Heat-bath dynamics of sequences of 5 letters with forbidden neighbours

Each site of an infinite chain holds one of a, b, c, d, e. There may be no string ae, bd, be, cc, cd, db, dc, ea or eb. All allowed configurations have equal weight. At rate 1 each site is redrawn given all the others. Bound the generator's gap Δ in equilibrium.

All bounds are rounded outwards (lower ones down, upper ones up). The percentage width comes from the printed bounds, as does the percentage after “at least”, which is rounded down.

Minus the generator is H = Σhᵢ, with projectors hᵢ = 1 − (conditional average over site i). In each context, with a dot for that site, the odds of a:b:c:d:e are
1:1:1:1:0 in a·a
1:1:1:0:0 in a·b b·a b·b
1:1:0:0:0 in a·c b·c c·a c·b
1:0:0:1:0 in a·d d·a
0:0:1:1:0 in a·e e·a
1:1:0:0:1 in c·c
1:0:0:0:1 in c·d d·c
1:0:0:1:1 in d·d
0:0:0:1:1 in d·e e·d
0:0:1:1:1 in e·e
Elsewhere its value is forced.
The moves connect all fillings of 5 or more sites, so only constants are invariant.

Path coupling gives Δ ≥ κ if a one-site difference between two copies always heals faster, by κ, than it spreads. The same update rule extends to forbidden configurations, so the copies may pass through those. The difference heals at rate 1, and spreads at the total variation by which it shifts a neighbour's law. When the site beyond is a, b, c, d, e, that is:
difference | either side | worst total
a/b | 1/4, 0, 0, 1/2, 1/2 | 1
a/c | 1/2, 1/3, 1/3, 1/2, 1 | 2
a/d | 1/2, 2/3, 1/2, 1/3, 1/2 | 4/3
a/e | 1/2, 2/3, 1, 1/2, 1/3 | 2
b/c | 1/3, 1/3, 1/3, 1/2, 1 | 2
b/d | 2/3, 2/3, 1/2, 2/3, 1 | 2
b/e | 2/3, 2/3, 1, 1, 2/3 | 2
c/d | 1/2, 1/2, 1/3, 1/3, 1/2 | 1
c/e | 1, 1, 2/3, 1/2, 2/3 | 2
d/e | 1/2, 1, 1/2, 1/3, 1/3 | 2
So κ = 1 − 2 = −1, which fails.

H² is H plus anticommutators, and only nearby ones can be negative. They obey {hᵢ,hⱼ} ≥ −c(hᵢ + hⱼ), with c the largest canonical correlation below 1 between the two sites, given the rest. The leading cases, one for each nonzero value:
context | joint weights | c²
a··a | [[1,1,1,1,0], [1,1,1,0,0], [1,1,0,0,0], [1,0,0,1,0], [0,0,0,0,0]] | 2304x³ − 976x² + 92x − 1 = 0, x = 0.292
a··b | [[1,1,1,0,0], [1,1,1,0,0], [1,1,0,0,0], [1,0,0,0,0], [0,0,0,0,0]] | 72x² − 19x + 1 = 0, x = (19 + √73)/144
a··c | [[1,1,0,0,0], [1,1,0,0,0], [1,1,0,0,1], [1,0,0,0,1], [0,0,0,0,0]] | 144x² − 46x + 1 = 0, x = (23 + √385)/144
a··d | [[1,0,0,1,0], [1,0,0,0,0], [1,0,0,0,1], [1,0,0,1,1], [0,0,0,0,0]] | (6x − 1)(4x − 1) = 0, x = 1/4
a··e | [[0,0,1,1,0], [0,0,1,0,0], [0,0,0,0,1], [0,0,0,1,1], [0,0,0,0,0]] | (4x − 1)(4x − 3) = 0, x = 3/4
b··b | [[1,1,1,0,0], [1,1,1,0,0], [1,1,0,0,0], [0,0,0,0,0], [0,0,0,0,0]] | 1/9
b··c | [[1,1,0,0,0], [1,1,0,0,0], [1,1,0,0,1], [0,0,0,0,0], [0,0,0,0,0]] | 2/9
b··d | [[1,0,0,1,0], [1,0,0,0,0], [1,0,0,0,1], [0,0,0,0,0], [0,0,0,0,0]] | (6x − 1)(2x − 1) = 0, x = 1/2
c··d | [[1,0,0,1,0], [1,0,0,0,0], [0,0,0,0,0], [0,0,0,0,0], [0,0,0,1,1]] | 16x² − 12x + 1 = 0, x = (3 + √5)/8
So c ≤ 0.867: H² ≥ (1 − 2c)H has coefficient −0.734 and fails.

The transfer matrix on a, b, c, d, e is [[1,1,1,1,0], [1,1,1,0,0], [1,1,0,0,1], [1,0,0,1,1], [0,0,1,1,1]]. From x⁵ − 4x⁴ + 9x² − 3x − 2 = 0 its top eigenvalue is 3.256, with eigenvector (1, 0.7744, 0.7467, 0.7345, 0.6567). Unrounded, these give P(aa) = 0.0982, P(ab) = 0.0760, P(ac) = 0.0733, P(ad) = 0.0721, P(ba) = 0.0760, P(bb) = 0.0589, P(bc) = 0.0568, P(ca) = 0.0733, P(cb) = 0.0568, P(ce) = 0.0482, P(da) = 0.0721, P(dd) = 0.0530, P(de) = 0.0474, P(ec) = 0.0482, P(ed) = 0.0474, P(ee) = 0.0423.

Upper bounds. A test function Σₓe^(ikx)uₓ gives Δ ≤ f/S, its Dirichlet form over its variance, per site. Below, [w] is 1 where the string w occurs and 0 elsewhere. For u = [b] − [e] at k = 0, f sums probability × rate × |change|² over one direction of each move that contributes: a(b→a)a 0.0302 × 1/4 × 1; a(b→a)b 0.0234 × 1/3 × 1; a(b→a)c 0.0225 × 1/2 × 1; a(c→b)a 0.0302 × 1/4 × 1; a(c→b)b 0.0234 × 1/3 × 1; a(d→b)a 0.0302 × 1/4 × 1; b(b→a)a 0.0234 × 1/3 × 1; b(b→a)b 0.0181 × 1/3 × 1; b(b→a)c 0.0174 × 1/2 × 1; b(c→b)a 0.0234 × 1/3 × 1; b(c→b)b 0.0181 × 1/3 × 1; c(b→a)a 0.0225 × 1/2 × 1; c(b→a)b 0.0174 × 1/2 × 1; c(b→a)c 0.0168 × 1/3 × 1; c(e→a)c 0.0168 × 1/3 × 1; c(e→a)d 0.0165 × 1/2 × 1; c(e→b)c 0.0168 × 1/3 × 4; d(e→a)c 0.0165 × 1/2 × 1; d(e→a)d 0.0163 × 1/3 × 1; d(e→d)d 0.0163 × 1/3 × 1; d(e→d)e 0.0145 × 1/2 × 1; e(e→c)e 0.0130 × 1/3 × 1; e(e→d)d 0.0145 × 1/2 × 1; e(e→d)e 0.0130 × 1/3 × 1. S is the Fourier sum of the covariances at all distances, and both come from unrounded values. The best few distinct bounds from each length of string, with k the best multiple of π/2 or π/3 for each u:
u | mean | covariance at distance 0, 1, … | k | S | f | Δ ≤
[e] | 0.138 | 0.119, 0.0233, 0.0200 | 0 | 0.2306 | 0.06182 | 0.269
[b] − [d] | 0.0193 | 0.364, 0.111, 0.0684 | 0 | 0.838 | 0.231 | 0.276
[b] − [e] | 0.0539 | 0.327, 0.0983, 0.0597 | 0 | 0.759 | 0.190 | 0.251
[c] − [e] | 0.0404 | 0.314, −0.0556, 0.0583 | π | 0.5853 | 0.1648 | 0.282
[ce] | 0.0482 | 0.0458, −0.00232, 0.00222 | π | 0.05787 | 0.03806 | 0.658
[ee] | 0.0423 | 0.0406, 0.0112, 0.00220 | 0 | 0.0735 | 0.0492 | 0.670
Optimizing u on 2, 3, 4 sites (11, 36, 117 parameters, 0.07 s) gives Δ ≤ 0.150, 0.129, 0.122 at k = 0.

Lower bounds. Let εₘ be the least nonzero level of m consecutive terms with the worst fixed boundary. Terms more than 1 apart commute, so their products are ≥ 0, and ‖h‖ ≤ 1. Squaring the block and adding its translates, as Knabe did, then gives Δ ≥ (mεₘ − 1)/(m − 1), which no length below makes positive. A semidefinite program also finds a γ for which H² − γH splits into positive m-term pieces and positive distant products, so Δ ≥ γ.
m | largest matrix | εₘ ≥ | that boundary | unknowns in the program | γ | seconds
2 | 11 | 0.1339 | a…e | 36 | fails (≈ −0.50) | 0.07
3 | 37 | 0.0618 | c…e | 515 | fails (≈ −0.0064) | 0.4
4 | 117 | 0.0558 | c…c | 6031 | 0.0848 | 39

So 0.0848 ≤ Δ ≤ 0.122, a width of 30% of the upper bound. The level ε₄ ≤ 0.0559, with 12, 38, 38, 12% of its energy on successive terms, lies at least 34% below Δ: the ends put it inside the bulk gap.